# Squares that vanish on the high-spin state: the three half-filled orbitals of TiNH₃⁺, taken as a quartet

TiNH₃⁺. Bond lengths in Å: N–H4 1.02. We keep 3 electrons in 3 localized ROHF/def2-SVP orbitals of the quartet, and freeze the other 28. Half filled in the mean field: 1 = d(Ti), 2 = d′(Ti), 3 = s(Ti).

H = Σ h_pq E_pq + ½ Σ (pq|rs) (E_pq E_rs − δ_qr E_ps), where E_pq = a†_p↑ a_q↑ + a†_p↓ a_q↓. It is defined by these rounded integrals, in millihartree, with h_pq = h_qp and (pq|rs) = (qp|rs) = (rs|pq). Any others are zero.
h11 = −1517, h22 = −1529, h33 = −1087, h13 = −74
(11|11) = 648, (11|22) = 602, (11|33) = 347, (22|22) = 667, (22|33) = 347, (33|33) = 280
(12|12) = 30, (13|13) = 17, (23|23) = 10
(11|13) = 52, (22|13) = 40, (33|13) = 15

Proved bounds are rounded outwards. Means, estimates and other approximate numbers below are rounded one at a time, so a list of them can miss its exact total in the last digit, and one that shows as zero may just be small.

The determinant |↑↑↑⟩, with every spin up, is the only one with its spin, so it is an exact eigenstate. Its energy is E₀ = −1517 − 1529 − 1087 + 602 + 347 + 347 − 30 − 17 − 10 = −2894. Is it the lowest state of 3 electrons, and by how much? The aim is to decide that by writing H − E₀ as a sum of squares |A|² = A†A with nothing left over.

Diagonalizing in floating point finds no lower state, so try to prove that there is none.

## Which squares can appear

The squares must add up to zero in this state, so each A must annihilate it. Write E12 for E_pq with p = 1 and q = 2, n1 = E11 and T12 = E12 + E21. The state has no singlet pair to remove and no room to add one, so P_pp = a_p↓ a_p↑ and P_pq = a_q↓ a_p↑ + a_p↓ a_q↑ annihilate it, and so do their adjoints. No electron can move either, so E_pq − δ_pq annihilates it too. Operators that remove a triplet pair don't, so the repulsion of triplet pairs has to be disposed of in some other way. Between the pairs pq and rs it is (pr|qs) − (ps|qr), with the lower triangle
12: 572
13: 0, 330
23: −40, 0, 337

## Cancelling the triplet repulsion

Each electron has two partners, so for any symmetric matrix λ we may subtract λ(1) + λ(2) from the repulsion of every pair if we add 2 λ to h. With three orbitals, λ has just as many elements as the triplet matrix, and cancels it exactly. The diagonal needs λ_pp + λ_qq = (pp|qq) − (pq|pq), and the rest λ_pq = (pq|rr) − (pr|rq), where r is the third orbital:
λ11 = 282.5, λ22 = 289.5, λ33 = 47.5, λ13 = 40

What remains is H − E₀ = Σ M_xy P_x†P_y + f. Between the pairs pq and rs, M is half of (pr|qs) + (ps|qr) for the shifted repulsion:
P11: 83
P22: 30, 88
P33: 17, 10, 185
P12: 0, 0, 0, 30
P13: 12, 0, −25, 0, 17
P23: 0, 0, 0, 0, 0, 10
The one-electron part f vanishes in the high-spin state. With its highest level taken as zero, it is
f = 44 − 2 n1 − 42 n3 + 6 T13

## Paying for the one-electron part

Let N_s = Σ |P_pp|² + ½ Σ_{p<q} |P_pq|² count the singlet pairs. It equals (3.75 − S(S + 1))/2 for total spin S, and so does the same sum for the adjoints. Call the margin of a matrix the largest γ for which its quadratic form is still a sum of squares after subtracting γ N_s. It is the lowest eigenvalue between normalized pairs, which we round down and check exactly. M has the margin 18.7, but f favours pairing the electrons in its lowest eigenvectors, and has to be paid for first.

The squares of the adjoints supply one-electron terms. For different p, q and r,
P_pp P_pp† − P_pp† P_pp = 1 − n_p
P_pq P_pq† − P_pq† P_pq = 2 − n_p − n_q
P_pq P_pp† − P_pp† P_pq = −E_pq
P_rq P_rp† − P_rp† P_rq = −E_pq
So look for a symmetric Q with Σ Q_xy (P_y P_x† − P_x† P_y) = f, up to a multiple of the fixed number of electrons. Then what remains is Σ Q_xy P_y P_x† + Σ (M − Q)_xy P_x†P_y. The simplest solution pays for each level with its own P_pp, and for each hop with the P_pp of the lower of its two orbitals:
Q(P11, P11) = 2, Q(P33, P33) = 42, Q(P33, P13) = −6
Q has the margin −1.7 and M − Q has 19.7, so H − E₀ ≥ 18 N_s.

There are more unknowns than equations, so the other pairs can share the load. A numerical search for the largest total margin reaches about 18.7 (computed, not proved), and its rounded Q gains nothing over the simplest solution, so we keep the simplest one.

## Result

So it is proved that the multiplet with S = 3/2 is the only ground state of this Hamiltonian, as Hund's first rule would suggest, with the energy −2894 exactly, and that every other spin lies above it by at least the amount in the table. Only these orbitals take part, and they were optimized for one spin, so this doesn't settle the molecule's own spin.
The last column comes from diagonalizing in floating point, and isn't part of the proof.

| S | N_s | lower bound on its energy minus E₀ | computed |
| --- | --- | --- | --- |
| 1/2 | 1.5 | 27 | 30.8 |

# The same method for the three half-filled orbitals of TiNH₃⁺ with its Ti–N bond stretched to 2.55 Å, taken as a quartet

TiNH₃⁺, with its Ti–N bond stretched from 2.18 to 2.55 Å. Bond lengths in Å: N–H4 1.02. We keep 3 electrons in 3 localized ROHF/def2-SVP orbitals of the quartet, and freeze the other 28. Half filled in the mean field: 1 = d(Ti), 2 = d′(Ti), 3 = s(Ti).

H = Σ h_pq E_pq + ½ Σ (pq|rs) (E_pq E_rs − δ_qr E_ps), where E_pq = a†_p↑ a_q↑ + a†_p↓ a_q↓. It is defined by these rounded integrals, in millihartree, with h_pq = h_qp and (pq|rs) = (qp|rs) = (rs|pq). Any others are zero.
h11 = −1554, h22 = −1554, h33 = −1070, h13 = −1
(11|11) = 676, (11|22) = 616, (11|33) = 334, (22|22) = 676, (22|33) = 334, (33|33) = 272
(12|12) = 30, (13|13) = 10, (23|23) = 10
(11|13) = 4, (22|13) = −3
(12|23) = −3

The determinant |↑↑↑⟩, with every spin up, is the only one with its spin, so it is an exact eigenstate. Its energy is E₀ = −1554 − 1554 − 1070 + 616 + 334 + 334 − 30 − 10 − 10 = −2944. Is it the lowest state of 3 electrons, and by how much? The aim is to decide that by writing H − E₀ as a sum of squares |A|² = A†A with nothing left over.

Diagonalizing in floating point finds no lower state, so try to prove that there is none.

## Which squares can appear

The state has no singlet pair to remove and no room to add one, so P_pp = a_p↓ a_p↑ and P_pq = a_q↓ a_p↑ + a_p↓ a_q↑ annihilate it, and so do their adjoints. Operators that remove a triplet pair don't, so the repulsion of triplet pairs has to be disposed of in some other way. Between the pairs pq and rs it is (pr|qs) − (ps|qr), with the lower triangle
12: 586
13: 0, 324
23: 0, 0, 324

## Cancelling the triplet repulsion

Each electron has two partners, so for any symmetric matrix λ we may subtract λ(1) + λ(2) from the repulsion of every pair if we add 2 λ to h. The diagonal needs λ_pp + λ_qq = (pp|qq) − (pq|pq), and the rest λ_pq = (pq|rr) − (pr|rq), where r is the third orbital:
λ11 = 293, λ22 = 293, λ33 = 31

What remains is H − E₀ = Σ M_xy P_x†P_y + f. Between the pairs pq and rs, M is half of (pr|qs) + (ps|qr) for the shifted repulsion:
P11: 90
P22: 30, 90
P33: 10, 10, 210
P12: 0, 0, 0, 30
P13: 4, −3, 0, 0, 10
P23: 0, 0, 0, −3, 0, 10
The one-electron part f vanishes in the high-spin state. With its highest level taken as zero, it is
f = 40 − 40 n3 − T13

## Paying for the one-electron part

Let N_s = Σ |P_pp|² + ½ Σ_{p<q} |P_pq|² count the singlet pairs. It equals (3.75 − S(S + 1))/2 for total spin S, and so does the same sum for the adjoints. M has the margin 18.8, but f favours pairing the electrons in its lowest eigenvectors, and has to be paid for first.

The simplest solution pays for each level with its own P_pp, and for each hop with the P_pp of the lower of its two orbitals:
Q(P33, P33) = 40, Q(P33, P13) = 1
Q has the margin −0.1 and M − Q has 18.7, so H − E₀ ≥ 18.6 N_s.

A numerical search for the largest total margin reaches about 18.8 (computed, not proved), and its rounded Q gains nothing over the simplest solution, so we keep the simplest one.

## Result

So it is proved that the multiplet with S = 3/2 is the only ground state of this Hamiltonian, as Hund's first rule would suggest, with the energy −2944 exactly, and that every other spin lies above it by at least the amount in the table. Only these orbitals take part, and they were optimized for one spin, so this doesn't settle the molecule's own spin.
The last column comes from diagonalizing in floating point, and isn't part of the proof.

| S | N_s | lower bound on its energy minus E₀ | computed |
| --- | --- | --- | --- |
| 1/2 | 1.5 | 27.9 | 30.0 |

# The same method for the three half-filled orbitals of TiNH₃⁺ with its Ti–N bond stretched to 5.55 Å, taken as a quartet

TiNH₃⁺, with its Ti–N bond stretched from 2.18 to 5.55 Å. Bond lengths in Å: N–H4 1.02. We keep 3 electrons in 3 localized ROHF/def2-SVP orbitals of the quartet, and freeze the other 28. Half filled in the mean field: 1 = d(Ti), 2 = d′(Ti), 3 = s(Ti).

H = Σ h_pq E_pq + ½ Σ (pq|rs) (E_pq E_rs − δ_qr E_ps), where E_pq = a†_p↑ a_q↑ + a†_p↓ a_q↓. It is defined by these rounded integrals, in millihartree, with h_pq = h_qp and (pq|rs) = (qp|rs) = (rs|pq). Any others are zero.
h11 = −1621, h22 = −1621, h33 = −1109
(11|11) = 684, (11|22) = 623, (11|33) = 331, (22|22) = 684, (22|33) = 331, (33|33) = 266
(12|12) = 31, (13|13) = 9, (23|23) = 9
(11|13) = 3, (22|13) = −3
(12|23) = −3

The determinant |↑↑↑⟩, with every spin up, is the only one with its spin, so it is an exact eigenstate. Its energy is E₀ = −1621 − 1621 − 1109 + 623 + 331 + 331 − 31 − 9 − 9 = −3115. Is it the lowest state of 3 electrons, and by how much? The aim is to decide that by writing H − E₀ as a sum of squares |A|² = A†A with nothing left over.

Diagonalizing in floating point finds no lower state, so try to prove that there is none.

## Which squares can appear

The state has no singlet pair to remove and no room to add one, so P_pp = a_p↓ a_p↑ and P_pq = a_q↓ a_p↑ + a_p↓ a_q↑ annihilate it, and so do their adjoints. Operators that remove a triplet pair don't, so the repulsion of triplet pairs has to be disposed of in some other way. Between the pairs pq and rs it is (pr|qs) − (ps|qr), with the lower triangle
12: 592
13: 0, 322
23: 0, 0, 322

## Cancelling the triplet repulsion

Each electron has two partners, so for any symmetric matrix λ we may subtract λ(1) + λ(2) from the repulsion of every pair if we add 2 λ to h. The diagonal needs λ_pp + λ_qq = (pp|qq) − (pq|pq), and the rest λ_pq = (pq|rr) − (pr|rq), where r is the third orbital:
λ11 = 296, λ22 = 296, λ33 = 26

What remains is H − E₀ = Σ M_xy P_x†P_y + f. Between the pairs pq and rs, M is half of (pr|qs) + (ps|qr) for the shifted repulsion:
P11: 92
P22: 31, 92
P33: 9, 9, 214
P12: 0, 0, 0, 31
P13: 3, −3, 0, 0, 9
P23: 0, 0, 0, −3, 0, 9
The one-electron part f vanishes in the high-spin state. With its highest level taken as zero, it is
f = 28 − 28 n3

## Paying for the one-electron part

Let N_s = Σ |P_pp|² + ½ Σ_{p<q} |P_pq|² count the singlet pairs. It equals (3.75 − S(S + 1))/2 for total spin S, and so does the same sum for the adjoints. M has the margin 17.1, but f favours pairing the electrons in its lowest eigenvectors, and has to be paid for first.

The simplest solution pays for each level with its own P_pp, and for each hop with the P_pp of the lower of its two orbitals:
Q(P33, P33) = 28
Q has the margin 0 and M − Q has 17.1, so H − E₀ ≥ 17.1 N_s.

A numerical search for the largest total margin reaches about 17.2 (computed, not proved), and its rounded Q gains nothing over the simplest solution, so we keep the simplest one.

## Result

So it is proved that the multiplet with S = 3/2 is the only ground state of this Hamiltonian, as Hund's first rule would suggest, with the energy −3115 exactly, and that every other spin lies above it by at least the amount in the table. Only these orbitals take part, and they were optimized for one spin, so this doesn't settle the molecule's own spin.
The last column comes from diagonalizing in floating point, and isn't part of the proof.

| S | N_s | lower bound on its energy minus E₀ | computed |
| --- | --- | --- | --- |
| 1/2 | 1.5 | 25.65 | 27.0 |

# The same method for the two half-filled orbitals of triplet nitric acid

Triplet nitric acid (HNO₃, SMILES O[N+](=O)[O-], with its heavy atoms numbered from the left). Bond lengths in Å: O1–N 1.37; N–O3, N–O4 1.28; O1–H 0.97. We keep 2 electrons in 2 localized ROHF/6-31G orbitals of the triplet, and freeze the other 30. Half filled in the mean field: 1 = π*(N–O4), 2 = p′(O3).

H = Σ h_pq E_pq + ½ Σ (pq|rs) (E_pq E_rs − δ_qr E_ps), where E_pq = a†_p↑ a_q↑ + a†_p↓ a_q↓. It is defined by these rounded integrals, in millihartree, with h_pq = h_qp and (pq|rs) = (qp|rs) = (rs|pq). Any others are zero.
h11 = −880, h22 = −881, h12 = −77
(11|11) = 697, (11|22) = 298, (22|22) = 712
(12|12) = 14
(11|12) = 16, (22|12) = 16

The determinant |↑↑⟩, with every spin up, is the only one with its spin, so it is an exact eigenstate. Its energy is E₀ = −880 − 881 + 298 − 14 = −1477. Is it the lowest state of 2 electrons, and by how much? The aim is to decide that by writing H − E₀ as a sum of squares |A|² = A†A with nothing left over.

Let E be the lowest energy. Diagonalizing in floating point puts it below E₀, so first prove that.

## A trial state

H is small enough to diagonalize numerically, so we use the ground state and its energy to choose a short trial state, allowing up to seven configurations and 26 determinants in all. For an upper bound, mix these configurations, where |↑↓⟩ means a†_1↑ a†_2↓ acting on the vacuum, and so on:
φ1 = |↑↓⟩ − |↓↑⟩
φ2 = |20⟩
φ3 = |02⟩
The determinant |↑↓⟩ has the energy −880 − 881 + 298 = −1463. By the Slater–Condon rules, the lower triangle of ⟨φi|H + 1463|φj⟩ is
φ1: 28
φ2: −122, 400
φ3: −122, 14, 413
Take ψ = 50 φ1 + 14 φ2 + 14 φ3. Then ⟨ψ|H + 1463|ψ⟩ = −106764 and ⟨ψ|ψ⟩ = 5392, so E ≤ −1463 − 106764/5392 ≤ −1482.8.

That is at least 5.8 below E₀, so the high-spin state isn't the ground state, and something must be left over. The same squares will then bound how much lower the other spins can be.

## Which squares can appear

The state has no singlet pair to remove and no room to add one, so P_pp = a_p↓ a_p↑ and P_pq = a_q↓ a_p↑ + a_p↓ a_q↑ annihilate it, and so do their adjoints. Operators that remove a triplet pair don't, so the repulsion of triplet pairs has to be disposed of in some other way. Between the pairs pq and rs it is (pr|qs) − (ps|qr), with the lower triangle
12: 284

## Cancelling the triplet repulsion

Each electron has one partner, so for any symmetric matrix λ we may subtract λ(1) + λ(2) from the repulsion of every pair if we add λ to h. With one triplet pair, half its repulsion on the diagonal of λ cancels it:
λ11 = 142, λ22 = 142

What remains is H − E₀ = Σ M_xy P_x†P_y + f. Between the pairs pq and rs, M is half of (pr|qs) + (ps|qr) for the shifted repulsion:
P11: 413
P22: 14, 428
P12: 16, 16, 14
The one-electron part f vanishes in the high-spin state. With its highest level taken as zero, it is
f = 1 − n2 − 77 T12

## Paying for the one-electron part

Let N_s = Σ |P_pp|² + ½ Σ_{p<q} |P_pq|² count the singlet pairs. It equals (2 − S(S + 1))/2 for total spin S, and so does the same sum for the adjoints. M has the margin 25.4, but f favours pairing the electrons in its lowest eigenvectors, and has to be paid for first.

The simplest solution pays for each level with its own P_pp, and for each hop with the P_pp of the lower of its two orbitals:
Q(P22, P22) = 1, Q(P22, P12) = 77
Q has the margin −108.4 and M − Q has 8.6, so H − E₀ ≥ −99.8 N_s.

A numerical search for the largest total margin reaches about −5.8 (computed, not proved), and its rounded Q is
Q(P11, P11) = 137, Q(P22, P22) = 138, Q(P12, P12) = 11, Q(P11, P22) = 138, Q(P11, P12) = 38, Q(P22, P12) = 39
Q has the margin −1 and M − Q has −6.3, so H − E₀ ≥ −7.3 N_s.

## Result

So it is proved that the ground state of this Hamiltonian lies between 5.8 and 7.3 below the high-spin state, and that each spin obeys the bound in the table.
The last column comes from diagonalizing in floating point, and isn't part of the proof.

| S | N_s | lower bound on its energy minus E₀ | computed |
| --- | --- | --- | --- |
| 0 | 1 | −7.3 | −5.8 |

# The same method for the two half-filled orbitals of triplet nitric acid with its O1–H bond stretched to 1.70 Å

Triplet nitric acid (HNO₃, SMILES O[N+](=O)[O-], with its heavy atoms numbered from the left), with its O1–H bond stretched from 0.97 to 1.70 Å. Bond lengths in Å: O1–N 1.37; N–O3, N–O4 1.28. We keep 2 electrons in 2 localized ROHF/6-31G orbitals of the triplet, and freeze the other 30. Half filled in the mean field: 1 = π*(N–O4), 2 = π*(N–O3).

H = Σ h_pq E_pq + ½ Σ (pq|rs) (E_pq E_rs − δ_qr E_ps), where E_pq = a†_p↑ a_q↑ + a†_p↓ a_q↓. It is defined by these rounded integrals, in millihartree, with h_pq = h_qp and (pq|rs) = (qp|rs) = (rs|pq). Any others are zero.
h11 = −866, h22 = −867, h12 = 78
(11|11) = 691, (11|22) = 297, (22|22) = 704
(12|12) = 14
(11|12) = −18, (22|12) = −17

The determinant |↑↑⟩, with every spin up, is the only one with its spin, so it is an exact eigenstate. Its energy is E₀ = −866 − 867 + 297 − 14 = −1450. Is it the lowest state of 2 electrons, and by how much? The aim is to decide that by writing H − E₀ as a sum of squares |A|² = A†A with nothing left over.

Let E be the lowest energy. Diagonalizing in floating point puts it below E₀, so first prove that.

## A trial state

H is small enough to diagonalize numerically, so we use the ground state and its energy to choose a short trial state, allowing up to seven configurations and 26 determinants in all. For an upper bound, mix these configurations, where |↑↓⟩ means a†_1↑ a†_2↓ acting on the vacuum, and so on:
φ1 = |↑↓⟩ − |↓↑⟩
φ2 = |02⟩
φ3 = |20⟩
The determinant |↑↓⟩ has the energy −866 − 867 + 297 = −1436. By the Slater–Condon rules, the lower triangle of ⟨φi|H + 1436|φj⟩ is
φ1: 28
φ2: 122, 406
φ3: 120, 14, 395
Take ψ = 50 φ1 − 14 φ2 − 14 φ3. Then ⟨ψ|H + 1436|ψ⟩ = −106316 and ⟨ψ|ψ⟩ = 5392, so E ≤ −1436 − 106316/5392 ≤ −1455.7.

That is at least 5.7 below E₀, so the high-spin state isn't the ground state, and something must be left over.

## Which squares can appear

The state has no singlet pair to remove and no room to add one, so P_pp = a_p↓ a_p↑ and P_pq = a_q↓ a_p↑ + a_p↓ a_q↑ annihilate it, and so do their adjoints. Operators that remove a triplet pair don't, so the repulsion of triplet pairs has to be disposed of in some other way. Between the pairs pq and rs it is (pr|qs) − (ps|qr), with the lower triangle
12: 283

## Cancelling the triplet repulsion

Each electron has one partner, so for any symmetric matrix λ we may subtract λ(1) + λ(2) from the repulsion of every pair if we add λ to h. With one triplet pair, half its repulsion on the diagonal of λ cancels it:
λ11 = 141.5, λ22 = 141.5

What remains is H − E₀ = Σ M_xy P_x†P_y + f. Between the pairs pq and rs, M is half of (pr|qs) + (ps|qr) for the shifted repulsion:
P11: 408
P22: 14, 421
P12: −18, −17, 14
The one-electron part f vanishes in the high-spin state. With its highest level taken as zero, it is
f = 1 − n2 + 78 T12

## Paying for the one-electron part

Let N_s = Σ |P_pp|² + ½ Σ_{p<q} |P_pq|² count the singlet pairs. It equals (2 − S(S + 1))/2 for total spin S, and so does the same sum for the adjoints. M has the margin 24.9, but f favours pairing the electrons in its lowest eigenvectors, and has to be paid for first.

The simplest solution pays for each level with its own P_pp, and for each hop with the P_pp of the lower of its two orbitals:
Q(P22, P22) = 1, Q(P22, P12) = −78
Q has the margin −109.9 and M − Q has 7.9, so H − E₀ ≥ −102 N_s.

A numerical search for the largest total margin reaches about −5.7 (computed, not proved), and its rounded Q is
Q(P11, P11) = 138, Q(P22, P22) = 139, Q(P12, P12) = 11, Q(P11, P22) = 139, Q(P11, P12) = −39, Q(P22, P12) = −39
Q has the margin −0.6 and M − Q has −5.8, so H − E₀ ≥ −6.4 N_s.

## Result

So it is proved that the ground state of this Hamiltonian lies between 5.7 and 6.4 below the high-spin state, and that each spin obeys the bound in the table.
The last column comes from diagonalizing in floating point, and isn't part of the proof.

| S | N_s | lower bound on its energy minus E₀ | computed |
| --- | --- | --- | --- |
| 0 | 1 | −6.4 | −5.7 |

# The same method for the two half-filled orbitals of triplet nitric acid with its O1–H bond stretched to 2.05 Å

Triplet nitric acid (HNO₃, SMILES O[N+](=O)[O-], with its heavy atoms numbered from the left), with its O1–H bond stretched from 0.97 to 2.05 Å. Bond lengths in Å: O1–N 1.37; N–O3, N–O4 1.28. We keep 2 electrons in 2 localized ROHF/6-31G orbitals of the triplet, and freeze the other 30. Half filled in the mean field: 1 = π*(N–O4), 2 = p′(O3).

H = Σ h_pq E_pq + ½ Σ (pq|rs) (E_pq E_rs − δ_qr E_ps), where E_pq = a†_p↑ a_q↑ + a†_p↓ a_q↓. It is defined by these rounded integrals, in millihartree, with h_pq = h_qp and (pq|rs) = (qp|rs) = (rs|pq). Any others are zero.
h11 = −858, h22 = −861, h12 = −79
(11|11) = 683, (11|22) = 293, (22|22) = 698
(12|12) = 13
(11|12) = 22, (22|12) = 21

The determinant |↑↑⟩, with every spin up, is the only one with its spin, so it is an exact eigenstate. Its energy is E₀ = −858 − 861 + 293 − 13 = −1439. Is it the lowest state of 2 electrons, and by how much? The aim is to decide that by writing H − E₀ as a sum of squares |A|² = A†A with nothing left over.

Let E be the lowest energy. Diagonalizing in floating point puts it below E₀, so first prove that.

## A trial state

H is small enough to diagonalize numerically, so we use the ground state and its energy to choose a short trial state, allowing up to seven configurations and 26 determinants in all. For an upper bound, mix these configurations, where |↑↓⟩ means a†_1↑ a†_2↓ acting on the vacuum, and so on:
φ1 = |↑↓⟩ − |↓↑⟩
φ2 = |02⟩
φ3 = |20⟩
The determinant |↑↓⟩ has the energy −858 − 861 + 293 = −1426. By the Slater–Condon rules, the lower triangle of ⟨φi|H + 1426|φj⟩ is
φ1: 26
φ2: −116, 402
φ3: −114, 13, 393
Take ψ = 50 φ1 + 13 φ2 + 13 φ3. Then ⟨ψ|H + 1426|ψ⟩ = −95251 and ⟨ψ|ψ⟩ = 5338, so E ≤ −1426 − 95251/5338 ≤ −1443.8.

That is at least 4.8 below E₀, so the high-spin state isn't the ground state, and something must be left over.

## Which squares can appear

The state has no singlet pair to remove and no room to add one, so P_pp = a_p↓ a_p↑ and P_pq = a_q↓ a_p↑ + a_p↓ a_q↑ annihilate it, and so do their adjoints. Operators that remove a triplet pair don't, so the repulsion of triplet pairs has to be disposed of in some other way. Between the pairs pq and rs it is (pr|qs) − (ps|qr), with the lower triangle
12: 280

## Cancelling the triplet repulsion

Each electron has one partner, so for any symmetric matrix λ we may subtract λ(1) + λ(2) from the repulsion of every pair if we add λ to h. With one triplet pair, half its repulsion on the diagonal of λ cancels it:
λ11 = 140, λ22 = 140

What remains is H − E₀ = Σ M_xy P_x†P_y + f. Between the pairs pq and rs, M is half of (pr|qs) + (ps|qr) for the shifted repulsion:
P11: 403
P22: 13, 418
P12: 22, 21, 13
The one-electron part f vanishes in the high-spin state. With its highest level taken as zero, it is
f = 3 − 3 n2 − 79 T12

## Paying for the one-electron part

Let N_s = Σ |P_pp|² + ½ Σ_{p<q} |P_pq|² count the singlet pairs. It equals (2 − S(S + 1))/2 for total spin S, and so does the same sum for the adjoints. M has the margin 21.3, but f favours pairing the electrons in its lowest eigenvectors, and has to be paid for first.

The simplest solution pays for each level with its own P_pp, and for each hop with the P_pp of the lower of its two orbitals:
Q(P22, P22) = 3, Q(P22, P12) = 79
Q has the margin −110.3 and M − Q has 6.6, so H − E₀ ≥ −103.7 N_s.

A numerical search for the largest total margin reaches about −4.9 (computed, not proved), and its rounded Q is
Q(P11, P11) = 145, Q(P22, P22) = 148, Q(P12, P12) = 11, Q(P11, P22) = 146, Q(P11, P12) = 39, Q(P22, P12) = 40
Q has the margin −0.1 and M − Q has −5.5, so H − E₀ ≥ −5.6 N_s.

## Result

So it is proved that the ground state of this Hamiltonian lies between 4.8 and 5.6 below the high-spin state, and that each spin obeys the bound in the table.
The last column comes from diagonalizing in floating point, and isn't part of the proof.

| S | N_s | lower bound on its energy minus E₀ | computed |
| --- | --- | --- | --- |
| 0 | 1 | −5.6 | −4.9 |